Enclosing the natural occupation numbers of cis-HBOH

HBOH is a chain H–B–O–H′ with dihedral angle τ (0° is cis), with z pointing from B to O and H in the yz plane on the +y side. It has B–H = 1.22 Å, B–O = 1.33 Å, O–H′ = 0.97 Å, ∠HBO = 126°, ∠H′OB = 116° and τ = 0°. Ĥ is the Coulomb Hamiltonian of 7 electrons (8 more are frozen) in 8 orbitals: 5a′² 1a″² 6a′² 7a′¹ of Hartree–Fock (ROHF) in cc-pVDZ, and the 4 virtual combinations closest to the STO-3G space. Its rounded integrals define a finite-basis problem, not the continuum one. Energies are in mEh, with totals counted from E(ROHF) = −100.691 Eh. The spin-averaged Fock levels are 5a′ −647 (55% on O), 1a″ −554 (87% on O), 6a′ −534 (37% on O), 7a′ −89 (92% on B), 2a″ 263 (88% on B), 8a′ 511 (56% on H′), 9a′ 630 (57% on B) and 10a′ 800 (59% on B). Percentages are uncertified weights of orbitals on atoms and, below, of vectors in excitations i → a of the ROHF determinant (only the largest are listed).

ψ is the lowest of 1204 ²A′ states (in Cs), and n₁ ≥ … ≥ n₈ are the eigenvalues of its spin-summed one-electron density matrix. Given sharp floors L under its energy and β under the next level, bound them from the energies E and occupations of trial states φ: Ritz vectors in the Hartree–Fock determinant's Krylov spaces. Bounds are rounded outwards. Widths are taken from the printed bounds; other table entries, intermediate steps and diagnostics use unrounded values.

As an exception, sums of occupations come from their rounded bounds. The margin (±) from Weyl's inequality is rounded up.

The second ²A′ level (88% 6a′ → 7a′), rounded down, is β = 289. A verified Cholesky factorization of Ĥ − β plus a rank-one term proves that only ψ lies below it (this step needs the whole matrix, and is not timed below). A converged Temple bound gives L ≈ −31.618. By Eckart, the angle between φ and ψ has sin²θ ≤ (E − L)/(β − L). Half of any orbital's occupation is a probability, sin²α, and no measurement separates two states by more than their angle, so α moves by at most θ. By min–max this holds for each n_k.

Krylov 4 lies 0.70642 above L, so θ ≤ arcsin √(0.70642/320.618) ≈ 0.04696. Its n₅ = 0.0183 has α = 0.0957, so ψ's lies between 2 sin²(0.0957 − θ) and 2 sin²(0.0957 + θ), in [0.004, 0.041]. Its n₃ = 1.9789 has α = 1.4680, so ψ's lies between 2 sin²(1.4680 − θ) and 2 sin²(1.4680 + θ), in [1.955, 1.994]. Weyl's inequality with the trace distance gives only n₅ = 0.0183 ± 0.0939, which does not even prove it positive. The last column divides by the uncertified true n₅ = 0.0177.
φ | dimension | ms to find φ | E − L | θ ≤ | true θ (uncertified) | n₃ of φ | of ψ | n₅ of φ | of ψ | width/n₅
ROHF | 1 | <0.1 | 31.6 | 0.320 | 0.16 | 2 | [1.802, 2] | 0 | [0, 0.198] | 11
Krylov 2 | 2 | 2 | 3.67 | 0.108 | 0.069 | 1.9842 | [1.924, 2] | 0.0145 | [0, 0.074] | 4.2
Krylov 4 | 4 | 3 | 0.706 | 0.0470 | 0.035 | 1.9789 | [1.955, 1.994] | 0.0183 | [0.004, 0.041] | 2.1
Krylov 6 | 6 | 4 | 0.124 | 0.0197 | 0.014 | 1.9788 | [1.970, 1.987] | 0.0175 | [0.010, 0.026] | 0.90
Krylov 8 | 8 | 6 | 0.0173 | 0.00735 | 0.0050 | 1.9791 | [1.9760, 1.9821] | 0.0176 | [0.0150, 0.0206] | 0.32
Krylov 12 | 12 | 8 | 0.000410 | 0.00114 | 0.00090 | 1.9792 | [1.97878, 1.97970] | 0.0177 | [0.01726, 0.01812] | 0.049

With Krylov 12's θ ≤ 0.00114:
occupation | φ's natural orbital | in φ | α | in ψ
n₁ | 77% 5a′ | 1.9928 | 1.5106 | [1.99249, 1.99305]
n₂ | 100% 1a″ | 1.9853 | 1.4850 | [1.98494, 1.98572]
n₃ | 77% 6a′ | 1.9792 | 1.4687 | [1.97878, 1.97970]
n₄ | 100% 7a′ | 0.9989 | 0.7848 | [0.9966, 1.0012]
n₅ | 100% 2a″ | 0.0177 | 0.0942 | [0.01726, 0.01812]
n₆ | 90% 9a′ | 0.0172 | 0.0930 | [0.01683, 0.01767]
n₇ | 47% 10a′ | 0.0064 | 0.0567 | [0.00616, 0.00668]
n₈ | 55% 8a′ | 0.0024 | 0.0349 | [0.00227, 0.00260]

The weak occupations, from n₅ on, add up to [0.0425, 0.0451], while 7 less the others gives [0.0403, 0.0472]. Between 0.02 and 1.98, a common rule for choosing active orbitals, lie n₃ to n₄, and provably no others. Lowering L by 0.1 would widen n₅ to [0.011, 0.025], by 1 to [0.002, 0.045] and by 10 to [0, 0.142].

Varying B–O, with new orbitals, Krylov 12 gives:
B–O | E − L | β − L | θ ≤ | n₃ of φ | of ψ | n₅ of φ | of ψ
1.20 Å | 0.000458 | 327 | 0.00119 | 1.9801 (6a′) | [1.97963, 1.98058] | 0.0182 (2a″) | [0.01777, 0.01868]
1.33 Å | 0.000410 | 321 | 0.00114 | 1.9792 (6a′) | [1.97878, 1.97970] | 0.0177 (2a″) | [0.01726, 0.01812]
1.60 Å | 0.00155 | 281 | 0.00236 | 1.9774 (6a′) | [1.9763, 1.9784] | 0.0175 (2a″) | [0.0166, 0.0184]
1.80 Å | 0.0219 | 223 | 0.00992 | 1.9664 (6a′) | [1.961, 1.972] | 0.0328 (8a′) | [0.027, 0.039]
2.10 Å | 0.106 | 135 | 0.0281 | 1.9234 (6a′) | [1.900, 1.944] | 0.0721 (8a′) | [0.052, 0.095]